Delsarte–Yudin and Cohn–Woo three-point bounds for 35 particles on the sphere S⁹ with the exponential repulsion exp(−3r)

N = 35 classical particles lie on the unit sphere in ℝ¹⁰, and r is the chord between two. The energy E sums exp(−3r) over all 595 pairs, and E₀ is its minimum.

Bounds are rounded outwards (lower ones down, upper ones up). The percentages that pairs and triples leave or close come from the printed bounds.

Write exp(−3r) as f(t), with t = x·y = 1 − r²/2. The zonal polynomials of S⁹ are P₁ = t, P₂ = (10t² − 1)/9, P₃ = (4t³ − t)/3, P₄ = (56t⁴ − 24t² + 1)/33, … By the addition theorem, each structure factor S_k = 1 + (2/35) Σ_pairs P_k(t) is a sum of squares. For h = Σ c_k P_k,
E = 612.5 c₀ − 17.5 h(1) + Σ_pairs (f − h) + 17.5 Σ_(k≥1) c_k S_k,
so E₀ ≥ 612.5 c₀ − 17.5 h(1) if h ≤ f and c₁, c₂, … ≥ 0.

Where should h touch f? The uniform moments are ⟨t^j⟩ = 0, 1/10, 0, 1/40, … If S₁ to S_m vanished, a particle's 34 partners would have Σ t^j = 35⟨t^j⟩ − 1 = −1, 5/2, −1, −1/8, … up to j = m. Rule m, the Gauss or Radau quadrature for these sums, puts w partners at each root t of a polynomial. As f's derivatives are nonnegative, its Hermite interpolant there is an h ≤ f. Each has c_k ≥ 0, and proves E₀ ≥ 17.5 Σ w f. The last column is the rule's own 1 + Σ w P_(m+1)(t), which no real configuration can make negative. All entries are calculated from the unrounded t and w.
m | polynomial | t (w) | f(t) | lower bound | S_(m+1)
1 | 34t + 1 | −1/34 (34) | 0.01351 | 8.03 | −2.7
2 | (t + 1)(22t − 1) | −1 (2.43), 1/22 (31.57) | 0.002479, 0.01584 | 8.856 | −1.9
3 | 16t² + 6t − 1 | −1/2 (8.4), 1/8 (25.6) | 0.005538, 0.01890 | 9.2809 | 1.1
At m = 4 the rule needs w = −14 at t = −1. Rule 3 has S₅ = 1.7, S₆ = 0.85, S₇ = 0.71, S₈ = 1.1, S₉ = 1.1, and nothing negative up to k = 16, so by duality those degrees add nothing.

For an explicit h of degree 3, round the nodes to −0.5, −0.5, 0.1, 0.1 (doubled where h is tangent). Calculated unrounded and shown to 7 decimals, f's divided differences are
order 0: 0.0055378, 0.0055378, 0.0178648, 0.0178648
order 1: 0.0095918, 0.020545, 0.0399469
order 2: 0.0182553, 0.0323366
order 3: 0.0234689
h = 0.0055378 + 0.0095918(t + 0.5) + 0.0182553(t + 0.5)² + 0.0234689(t + 0.5)²(t − 0.1)
= 0.0143108 + 0.0313674t + 0.0393773t² + 0.0234689t³
= 0.0182486 + 0.0372346 P₁ + 0.0354395 P₂ + 0.0176017 P₃.
Here f − h = (t + 0.5)²(t − 0.1)² f⁽⁴⁾(ξ)/24 ≥ 0, h(1) = 0.1085244 and E₀ ≥ 9.278.

Could real particles follow rule 3? Call its shells A, B. The polynomials ℓ_a = Σ ℓ_ak P_k that are 1 on shell a and 0 on the others are 0.2 − 1.6 P₁, 0.8 + 1.6 P₁. Sums of their products would be uniform averages, so a pair in shell c, at t, would carry 35 Σ ℓ_ak ℓ_bk P_k(t)/n_k − ℓ_a(1)δ_bc − ℓ_b(1)δ_ac triangles with the other sides a and b, where n_k = 1, 10 counts harmonics. The table uses the unrounded t and ℓ.
ab on c | Gram determinant | count
AA on A | 0 | −0.28
AB on A | 0.547 | 7.68
BB on A | 0.703 | 17.92
AA on B | 0.547 | 2.52
AB on B | 0.703 | 5.88
BB on B | 0.957 | 18.72
The count is negative for AA on A. About one particle, each of its B partners would see others at azimuthal cosines −0.524 (×5.88), 0.111 (×18.72), so (from the unrounded values) their structure factors on S⁸ would start 0, 0, 0.25, 1.2, 1.58, 0.8.

For three distinct particles x, y, z let u = x·y, v = x·z, p = y·z − uv and q = (1 − u²)(1 − v²). The zonal polynomials of the azimuths about x become Q₀ = 1, Q₁ = p, Q₂ = (9p² − q)/8, Q₃ = (11p³ − 3pq)/8, Q₄ = (143p⁴ − 66p²q + 3q²)/80, Q₅ = (39p⁵ − 26p³q + 3pq²)/16, … Averaged over triples, M_k[i, j] = 33⟨u^i v^j Q_k⟩ + ⟨u^(i+j) (1 − u²)^k⟩ is positive semidefinite, by the same addition theorem, and the Gram determinant requires q ≥ p². A semidefinite program adds this up to total degree D, and interval arithmetic verifies its bound.
D | moments | nearest shells t (w) with w > 0.06, uncertified | lower bound | seconds
6 | 22 | −0.5 (8.3), −0.04 (0.9), 0.13 (24.8) | 9.2851 | 0.2
8 | 40 | −0.54 (6.3), −0.31 (2.6), 0.13 (24.9), 0.43 (0.2) | 9.3018 | 0.5
10 | 66 | −0.72 (0.3), −0.51 (7.1), −0.02 (7.3), 0.16 (19.2) | 9.3072 | 0.3
12 | 101 | −0.75 (0.2), −0.52 (6.9), −0.22 (1.3), 0.05 (11.1), 0.17 (14.5) | 9.3087 | 4.2
14 | 146 | …, −0.57 (3.5), −0.45 (4.2), 0.01 (8.4), 0.16 (17.8), 0.33 (0.1) | 9.3092 | 9.4
16 | 203 | …, −0.46 (5.2), −0.09 (2), 0.06 (9.9), 0.17 (14.3), 0.33 (0.1) | 9.3103 | 29

The best of 1000 numerical descents has, numerically, 12 kinds of site, with t from −0.755 to 0.310. Its verified energy gives 9.3103 ≤ E₀ ≤ 9.3354. Random positions average 11.858, so the correlation energy (the amount that the upper bound saves) is 2.523. Pairs alone leave 2.2% of the correlation energy. Triples close 7.7% of that at D = 6, 38.3% at D = 8, 48.3% at D = 10, 51.0% at D = 12, 51.9% at D = 14 and 53.9% at D = 16, leaving 0.99%.

At D = 8 the gain over pairs (uncertified) falls to 50% without M₀, 25% without M₁ and 56% without M₂. It stays above 95% without any one of q ≥ p², M₃ and M₄. At D = 16, S₁ to S₅ are 0, 0.0028, 0.0040, 1.2, 1.5 in the relaxed optimum (where 0 means under 10⁻⁴) and 4.0×10⁻⁷, 0.0098, 0.055, 1.2, 1.5 in the trial. On the trial, the certificate's slack comes from penalized triangles (42%), M₃ (22%), M₂ (21%), M₁ (11%) and smaller terms (4%). No pair's slack can exceed the gap, so interval bounds on it show that a ground state has every r ≥ 0.23.